Error bounds on the dipole moment μ_y of triplet HOS⁺

HOS⁺ lies in the yz plane, with z pointing from O to S and H on the +y side. It has O–H = 0.99 Å, O–S = 1.55 Å and ∠HOS = 124°. Ĥ is the Coulomb Hamiltonian of 12 electrons (12 more are frozen) in 9 orbitals: 6a′² 7a′² 8a′² 2a″² 9a′² 10a′¹ 3a″¹ of Hartree–Fock (ROHF) in cc-pVDZ, and the 2 virtual combinations closest to the STO-3G space. Its rounded integrals define a finite-basis problem, not the continuum one. Energies are in mEh, with totals counted from E(ROHF) = −472.606 Eh. The spin-averaged Fock levels are 6a′ −1733 (72% on O), 7a′ −1244 (57% on S), 8a′ −999 (50% on O), 2a″ −893, 9a′ −893, 10a′ −517 (92% on S), 3a″ −497 (86% on S), 11a′ 36 (56% on S) and 12a′ 267 (56% on H). Percentages are uncertified weights of orbitals on atoms and, below, of vectors in excitations i → a of the ROHF determinant (only the largest are listed).

ψ is the lowest of 1722 ³A″ states (in Cs), and A is the dipole moment μ_y, Σqy over all charges q, about the centre of nuclear charge (in D). Operators are projected on these states. Atomic orbitals are the valence STO-3G functions, projected on the active orbitals and Löwdin-orthogonalized. Enclose ⟨A⟩ in ψ from the means E, a and standard deviations σ, Δ of Ĥ, A in trial states φ: configuration interaction truncated by excitation rank. A sharp floor under the second level may be used. Bounds are rounded outwards. Widths are taken from the printed bounds; other table entries, intermediate steps and diagnostics use unrounded values.

As an exception, ratios quoted in the text come from the printed numbers. Bounds on sin θ are rounded up, and the worst-case cos θ down.

The one-electron matrix of A has the rounded eigenvalues −4.34, −2.47, −1.32, 0.02, 0.09, 0.14, 0.2, 1.85, 2.77, and the frozen electrons add 1.89. Filling the unrounded ones from either end with 7 up spins and 5 down spins gives A₋ = −13.9 ≤ A ≤ A₊ = 10.7. Shell by shell, ROHF gives 1.8912 (frozen electrons) − 2×0.2504 (6a′) − 2×0.2764 (7a′) − 2×0.3578 (8a′) + 2×0.0969 (2a″) + 2×0.6031 (9a′) + 0.1065 (10a′) + 0.1333 (3a″) ≈ 1.762. The determinant's Δ² = 2.09² (7a′ → 10a′) + 2×1.30² (8a′ → 12a′) + 1.14² (8a′ → 10a′) + 2×0.755² (8a′ → 11a′) + 2×0.709² (7a′ → 12a′) + 0.654² (9a′ → 10a′) + … ≈ 3.56², and its σ² = 337² is 8.0% 8a′² → 12a′², 7.1% 7a′ 8a′ → 12a′² and 7.1% 6a′ 8a′ → 11a′ 12a′. The second ³A″ level (68% 9a′ → 10a′), rounded down, is β = 152. A verified Cholesky factorization of Ĥ − β plus a rank-one term proves that only ψ lies below it (this step needs the whole matrix, and is not timed below).

Write ψ = φ cos θ + χ sin θ, with χ ⊥ φ. Any admixture of levels above β adds to the spread of φ's energy, so (Temple, Eckart) tan θ ≤ σ/(β − E), which for CISD is 90.24/(152 + 61.2): at worst, sin θ = 0.3898 and cos θ = 0.9208. If B ⪰ 0 has mean b in φ, Cauchy–Schwarz gives ⟨B⟩ ≥ ⟨ψ|B|φ⟩²/b ≥ (b cos θ − Δ sin θ)²/b for a positive bracket (Weinhold). Here a = 1.70 and Δ = 3.365. For B = A + 13.9 the bracket is 15.60×0.9208 − 3.365×0.3898 = 13.05, so ⟨A⟩ ≥ −13.9 + 13.05²/15.60 ≈ −3.0. For B = 10.7 − A the bracket is 9.00×0.9208 − 3.365×0.3898 = 6.98, so ⟨A⟩ ≤ 10.7 − 6.98²/9.00 ≈ 5.3.

The same steps for each trial state, with the milliseconds taken to find it, give:
φ | dimension | ms | E | σ | a | Δ | sin θ ≤ | lower | upper
ROHF | 1 | <0.1 | 0.0 | 337 | 1.76 | 3.56 | 0.912 | −13.3 | A₊
CIS | 32 | 0.2 | −1.9 | 334 | 1.76 | 3.53 | 0.909 | −13.2 | A₊
CISD | 250 | 2 | −61.2 | 90.2 | 1.70 | 3.36 | 0.390 | −3.0 | 5.3
CISDT | 824 | 34 | −62.9 | 62.3 | 1.71 | 3.36 | 0.279 | −1.3 | 4.2
CISDTQ | 1449 | 210 | −64.0 | 16.2 | 1.70 | 3.35 | 0.0747 | 1.1 | 2.3
CISDTQ5 | 1698 | 360 | −64.0 | 1.72 | 1.70 | 3.35 | 0.00795 | 1.64 | 1.76

⟨A⟩ is positive, as CISDTQ is the first to prove. The width at CISDTQ5 is 189% of 0.0636, the distance from ROHF's 1.7618 to the uncertified true 1.6982.

Diagonalization (uncertified) gives E₀ = −64.03 and ⟨A⟩ = 1.698, and locates the slack. For some of the trial states, the table compares the bound on sin θ that an exact E₀ would allow with the true value, and then shows what the error χ is made of and how much it changes ⟨A⟩:
φ | E − E₀ | Eckart's √((E − E₀)/(β − E₀)) | true sin θ | χ | unsigned cosine of χ and (A − a)φ | linear term, sin 2θ ⟨χ, Aφ⟩ | ⟨A⟩ − a
CISD | 2.8 | 0.12 | 0.037 | 56% triples | 0.014 | 0.0034 | 0.0013
CISDT | 1.2 | 0.074 | 0.021 | 85% quadruples | 0.046 | −0.0064 | −0.0069
CISDTQ | 0.060 | 0.017 | 0.0040 | 92% 5-fold excitations | 0.020 | 0.00052 | 0.00048
CISDTQ5 | 0.00068 | 0.0018 | 0.00041 | 97% 6-fold excitations | 0.010 | −2.8×10⁻⁵ | −2.9×10⁻⁵

At CISDT, the bound on sin θ is 13 times the truth: it allows for an error only 216 above E₀, while the root-mean-square excitation is 3010. For CISDT, (A − a)φ is 95% singles and χ mainly quadruples, and taking the two as parallel overstates the linear term 22-fold.

With CISDTQ5's sin θ ≤ 0.00795, other observables are bounded too:
observable | range | ROHF | a | Δ | lower | upper
valence population of H, the number of electrons in its atomic orbital | [0, 2] | 0.633 | 0.646 | 0.609 | 0.635 | 0.656
spatial extent, Σr² over the 12 active electrons, about the centre of nuclear charge (in a₀²) | [54.1, 88.9] | 65.39 | 65.42 | 5.30 | 65.33 | 65.51

Varying O–S, with new orbitals, CISDTQ5 gives:
O–S | β − E | σ | sin θ ≤ | range | a | Δ | lower | upper
1.30 Å | 288 | 1.34 | 0.00465 | [−14, 10.9] | 1.711 | 3.37 | 1.678 | 1.743
1.55 Å | 216 | 1.72 | 0.00795 | [−13.9, 10.7] | 1.70 | 3.35 | 1.64 | 1.76
1.80 Å | 133 | 1.79 | 0.0135 | [−13.8, 10.6] | 1.62 | 3.40 | 1.52 | 1.72
2.10 Å | 71 | 1.60 | 0.0227 | [−13.8, 10.6] | 1.43 | 3.50 | 1.26 | 1.60
2.50 Å | 49 | 0.631 | 0.0129 | [−13.8, 10.6] | 1.18 | 3.62 | 1.08 | 1.28